Ising model on the honeycomb lattice, with J₁, J₂ and Y

The infinite honeycomb lattice consists of the integer points (x, y) with x − y not divisible by 3, with metric R² = x² + xy + y². Each site has a spin σ = ±1, and H = Σ J σᵢσⱼ + Σ Y σᵢσⱼσₖσₗ, counting each pair once, with couplings labelled by symmetry class. Y acts on every image of the 4-site cluster (1,0), (2,0), (0,1), (1,2) (3 per site).

class | R² | example | pairs per site
1 | 1 | (1,0) to (0,1) | 3/2
2 | 3 | (2,0) to (0,1) | 3

Bound the ground-state energy per site, E₀, for (J₁, J₂, Y) = (3, 1, −1), (−6, 1, 1), (20, −7, −10), (−3, 2, −1) and (2, 2, 1).

With spatial averages C = ⟨σᵢσⱼ⟩ and U = ⟨σᵢσⱼσₖσₗ⟩, the energy per site is E = (3/2)J₁C₁ + 3J₂C₂ + 3YU. An inequality that holds in every state of a small cluster can be averaged over all the cluster's symmetry images. That makes it a linear constraint on these moments in any configuration, periodic or not. Below, a, b, c, … are the values on a cluster's sites, in order, and brackets give the classes of their pairs. Each step adds a constraint that the last optimum violates, and minimizes E again. The steps were picked from a wider search, with the final certificate known.

For (3, 1, −1), E = (9/2)C₁ + 3C₂ − 3U. Term by term, E ≥ −21/2 at the moments (C₁, C₂, U) = (−1, −1, 1).
On the triangle a (1,0), b (2,0), c (0,1) [ab, ac in class 1; bc in 2], ⟨(a+b+c)²⟩ = 3 + 4C₁ + 2C₂ ≥ 1, as the sum is odd, so L₁ = 1 + 2C₁ + C₂ ≥ 0. It was −2 at the last optimum; now linear programming gives E ≥ −6 at (0, −1, 1).
On the equilateral triangle a (2,0), b (0,1), c (1,2) [all pairs in class 2], (a+b+c)² ≥ 1 gives L₂ = 1 + 3C₂ ≥ 0. It was −2; now E ≥ −11/2 at (−1/3, −1/3, 1).
On a (1,0), b (2,0), c (0,1), d (2,1), e (0,2), add these lines, whose means follow the arrows:
  ab + ac + bd + ce → 4C₁
  bc − de → 0, in class 2
  −(abde + acde) → −2U
Over 2⁵ states the least sum is −2, so L₃ = 1 + 2C₁ − U ≥ 0. It was −2/3; now E ≥ −4 at (0, −1/3, 1).
On the sites of L₃, add:
  bc → C₂
  −(abde + acde) → −2U
Over 2⁵ states the least sum is −1, so L₄ = 1 + C₂ − 2U ≥ 0. It was −4/3; now E ≥ −7/2 at (−1/3, −1/3, 1/3).
The certificate is E + 7/2 = (7/4)L₁ + (1/2)L₃ + (5/4)L₄, in which no term is negative. From above, a search of periodic cells suggests σ = −1 only where 4x − y ≡ 1, 2, 4, 11 mod 12 (8-site cell). Per cell 8 of 12 and 16 of 24 pairs are antiparallel, which matches the optimum, so E₀ = −7/2.
Relative to the ordering energy (a uniformly random configuration’s energy minus this one’s), 7/2, the gap went 200%, 71%, 57%, 14%, 0, and dropping one constraint reopens it to 29% (L₃) or 14% (L₄). Dropping just L₁ costs nothing. For general couplings the multipliers are (J₁ + 8J₂ + 4Y)/4 on L₁, (J₁ − 4J₂ − 2Y)/2 on L₃ and (4J₂ − J₁ − 4Y)/4 on L₄. Varying Y alone, the proof holds for −11/4 ≤ Y ≤ −1/2.

For (−6, 1, 1), E = −9C₁ + 3C₂ + 3U. With L₁ to L₄, E ≥ −13 at (1, −1/3, −1).
On the sites of L₁, (b+c−a)² ≥ 1 gives L₅ = 1 − 2C₁ + C₂ ≥ 0. It was −4/3; now E ≥ −9 at (1, 1, −1).
On a (1,0), b (2,0), c (0,1), d (1,2), add:
  −(ab + ac) → −2C₁
  −(bd + cd) → −2C₂
  2abcd → 2U
Over 2⁴ states the least sum is −2, so L₆ = 1 − C₁ − C₂ + U ≥ 0. It was −2; now E ≥ −7 at (1/3, −1/3, −1).
On the sites of L₃, add:
  −(ab + ac + bd + ce) → −4C₁
  bc − de → 0, in class 2
  abde + acde → 2U
Over 2⁵ states the least sum is −2, so L₇ = 1 − 2C₁ + U ≥ 0. It was −2/3; now E ≥ −5 at (1/3, −1/3, −1/3).
The certificate is E + 5 = (1/2)L₂ + (3/2)L₅ + 3L₇. Take σ = −1 only where y ≡ 0, 1 mod 4 (8-site cell). Per cell 4 of 12 and 16 of 24 pairs are antiparallel, which matches the optimum, so E₀ = −5.
Relative to the ordering energy, 5, the gap went 160%, 80%, 40%, 0, and dropping one constraint reopens it to 20% (L₂), 20% (L₅) or 40% (L₇). The simpler choice of σ = +1 everywhere has moments (1, 1, 1), so the certificate's nonzero term is L₂ = 4, and it lies (1/2)·4 = 2 above the lower bound.

For (20, −7, −10), E = 30C₁ − 21C₂ − 30U. With L₁ to L₇, E ≥ −51 at (0, 1, 1).
On the sites of L₆, add:
  ab + ac → 2C₁
  −(bd + cd) → −2C₂
  −2abcd → −2U
Over 2⁴ states the least sum is −2, so L₈ = 1 + C₁ − C₂ − U ≥ 0. It was −1; now E ≥ −141/5 at (−1/5, 1/5, 3/5).
On the regular hexagon a (1,0), b (2,0), c (0,1), d (2,1), e (0,2), f (1,2), add:
  ab + ac + bd + ce + df + ef → 6C₁
  −2(abcf + abde + acde + adef + bcdf + bcef) → −12U
Over 2⁶ states the least sum is −6, so L₉ = 1 + C₁ − 2U ≥ 0. It was −2/5; now E ≥ −27 at (−1/3, 1/3, 1/3).
The certificate is E + 27 = 3L₃ + 21L₈ + 3L₉. Take σ = +1 only at (1,0), (0,2), with periods (3,0), (0,3) (6-site √3×√3 cell). Per cell 6 of 9 and 6 of 18 pairs are antiparallel, which matches the optimum, so E₀ = −27.
Relative to the ordering energy, 27, the gap went 89%, 4.4%, 0, and dropping one constraint reopens it to 4.4% (L₃), 52% (L₈) or 4.4% (L₉). As C₂ = 1/3 + (1/3)L₃ − L₈ + (1/3)L₉, any configuration within ε of E₀ has 1/3 − (1/21)ε ≤ C₂ ≤ 1/3 + (1/9)ε.

For (−3, 2, −1), E = −(9/2)C₁ + 6C₂ − 3U. With L₁ to L₉, E ≥ −9/2 at (1/3, −1/3, 1/3).
The certificate is E + 9/2 = (3/4)L₂ + (3/2)L₄ + (9/4)L₅. Take σ = −1 only where x − y ≡ 1, 2 mod 6 (4-site cell). Per cell 2 of 6 and 8 of 12 pairs are antiparallel, which matches the optimum, so E₀ = −9/2.
Relative to the ordering energy, 9/2, dropping one constraint reopens the gap to 33% (L₂), 22% (L₄) or 33% (L₅). For general couplings the multipliers are (J₁ + 4J₂ + 2Y)/4 on L₂, −3Y/2 on L₄ and −3J₁/4 on L₅. Varying J₂ alone, the proof holds for J₂ ≥ 5/4. Below 5/4 the structure is beaten by σ = +1 everywhere, with moments (1, 1, 1).

For (2, 2, 1), E = 3C₁ + 6C₂ + 3U. With L₁ to L₉, E ≥ −6 at (−1/3, −1/3, −1).
On the sites of L₆, add:
  ab + ac → 2C₁
  bd + cd → 2C₂
  2abcd → 2U
Over 2⁴ states the least sum is −2, so L₁₀ = 1 + C₁ + C₂ + U ≥ 0. It was −2/3; now E ≥ −4 at (−1/3, −1/3, −1/3).
The certificate is E + 4 = L₂ + 3L₁₀. Take σ = −1 only where x + y ≡ 0 mod 2 (4-site cell). Per cell 4 of 6 and 8 of 12 pairs are antiparallel, which matches the optimum, so E₀ = −4.
Relative to the ordering energy, 4, the gap went 50%, 0, and dropping one constraint reopens it to 50% (L₂) or 50% (L₁₀). The simpler choice of σ = −1 only where x − y ≡ 1 mod 3 (2-site cell) has moments (−1, 1, −1), so the certificate's nonzero term is L₂ = 4, and it lies 4 above the lower bound.

The searches whose results were kept took 0.8 s.